Certified bond orders and charges of a seven-site cluster with eight bonds in the attractive Hubbard model

The seven sites have one orbital each, and the eight bonds are 1–2–3–4, 5–6, 1–6, 2–6, 3–5 and 5–7. The Hamiltonian is H = −t Σ hᵢⱼ + U Σ nᵢ↑nᵢ↓, where hᵢⱼ = Σσ (c†ᵢσ cⱼσ + h.c.) hops along a bond. Here t = 1 and U = −2, so energies are in units of t.

Consider the lowest state of this finite lattice model with eight electrons and total spin S = Sᶻ = 0, or the equal mixture if there are several. We bound its expectation values of 12 local operators X, such as h₁₂, n₄, n₂↑n₂↓ and S₁·S₂. A bond's order is ⟨hᵢⱼ⟩/2.

Bounds are rounded outwards (lower ones down, upper ones up). Ratios and percentages come from the printed numbers.

The one-electron levels are −2.596, −1.183, −0.802, 0.516, 0.555, 1.263 and 2.247, so eight free electrons close a shell below a gap of 0.039. Site by site, the frontier orbitals are (0.46, −0.12, −0.28, 0.55, −0.28, −0.12, 0.55) at 0.516 and (0, 0.52, 0.23, −0.42, −0.23, −0.52, 0.42) at 0.555. A Lanczos vector of spin 0 over 1225 determinants shows that the lowest singlet has ⟨H⟩ ≤ −13.6109, against −13.1089 for the best determinant found, a correlation energy of 0.5020. So that singlet's ⟨X⟩ lies between the least and greatest values over all moments that obey its ceiling on ⟨H⟩, make ⟨A†B⟩ a positive semidefinite matrix, and have ⟨A†Z⟩ = 0 for Z = Σnᵢ − 8 and the total Sᶻ and S⁺. They are also invariant under spin rotations and the symmetry (2↔6, 3↔5, 4↔7). A and B run over 1, cᵢσ, nᵢ, nᵢ↑nᵢ↓, cᵢ↑cᵢ↓ and the spins Sᵢ and the families below, together with adjoints, spin-rotated images and i ↔ j.

level | added | moments | ⟨H⟩ ≥ | room under the ceiling | room/correlation energy | seconds for all X
1 | nᵢ↓cᵢ↑ on the 7 sites | 122 | −14.0876 | 0.4767 | 95% | 1.1
2 | c†ⱼ↓cᵢ↑cᵢ↓ on the 8 bonds; nᵢcⱼ↑ on the 8 bonds | 441 | −13.7428 | 0.1319 | 26% | 4.9
3 | c†ᵢσ cⱼσ′ and cᵢσ cⱼσ′ on the 8 bonds; c†ₖ↓cᵢ↑cᵢ↓ on the 8 pairs i, k two bonds apart; nᵢcₖ↑ on the 8 pairs i, k two bonds apart; Sᶻᵢcⱼ↑ + S⁻ᵢcⱼ↓ on the 8 bonds | 1288 | −13.6581 | 0.0472 | 9.4% | 57
4 | stationarity conditions, ⟨[H, A†B]⟩ = 0, true of any eigenstate, for A and B of the form cᵢ↑ or nᵢ↓cᵢ↑ | 1288 | −13.6540 | 0.0431 | 8.6% | 63

Each end of each interval on ⟨X⟩ has its own verified certificate.

X | free electrons | level 1 | level 2 | level 3 | level 4 | symmetry-averaged trial state
h₁₂ | 1.054 | [0.41, 1.41] | [0.72, 1.33] | [0.906, 1.259] | [0.987, 1.209] | 1.131
h₂₃ | 0.840 | [0.26, 1.46] | [0.52, 1.23] | [0.656, 1.096] | [0.729, 1.014] | 0.863
h₂₆ | 1.119 | [−0.35, 1.55] | [0.08, 1.27] | [0.344, 1.069] | [0.434, 0.968] | 0.753
h₃₄ | 1.115 | [0.51, 1.68] | [0.72, 1.39] | [0.849, 1.245] | [0.919, 1.179] | 1.026
h₃₅ | 0.994 | [−0.15, 1.57] | [0.32, 1.33] | [0.516, 1.137] | [0.633, 1.018] | 0.834
h₁₂ − h₂₆ | −0.065 | [−0.94, 1.62] | [−0.39, 1.11] | [−0.052, 0.821] | [0.097, 0.701] | 0.378
n₂ | 0.775 | [0.45, 1.59] | [0.58, 1.36] | [0.693, 1.174] | [0.742, 1.129] | 0.894
n₄ | 1.447 | [0.76, 1.89] | [1.05, 1.74] | [1.206, 1.621] | [1.281, 1.552] | 1.428
n₂↑n₂↓ | 0.150 | [0.07, 0.71] | [0.12, 0.55] | [0.178, 0.440] | [0.199, 0.412] | 0.280
n₄↑n₄↓ | 0.523 | [0.27, 0.91] | [0.42, 0.81] | [0.503, 0.735] | [0.543, 0.690] | 0.625
S₁·S₂ | −0.104 | [−0.39, 0.37] | [−0.32, 0.32] | [−0.133, −0.060] | [−0.116, −0.079] | −0.099
S₃·S₅ | −0.093 | [−0.45, 0.45] | [−0.34, 0.34] | [−0.114, −0.007] | [−0.092, −0.023] | −0.056

Level 3 proves that the interaction raises ⟨n₂↑n₂↓⟩. Level 4 proves that ⟨h₁₂⟩ > ⟨h₂₆⟩. Subtracting level 4's intervals of h₁₂ and h₂₆ would give [0.019, 0.775], 1.25 times as wide as bounding the difference itself. Stationarity narrows the intervals by 19% for n₂↑n₂↓ up to 49% for S₁·S₂.

A worse trial state raises the ceiling. At level 3 the interval for h₂₆ then grows like this:

ceiling raised by | room | interval | width/√room
0 | 0.0472 | [0.344, 1.069] | 3.3
0.05 | 0.0972 | [0.169, 1.197] | 3.3
0.1 | 0.1472 | [0.036, 1.286] | 3.3
0.7 | 0.7472 | [−0.730, 1.759] | 2.9

From the first row to the third, the width goes as the room to the power 0.48, near the ½ expected if the least energy at fixed ⟨X⟩ is quadratic in ⟨X⟩.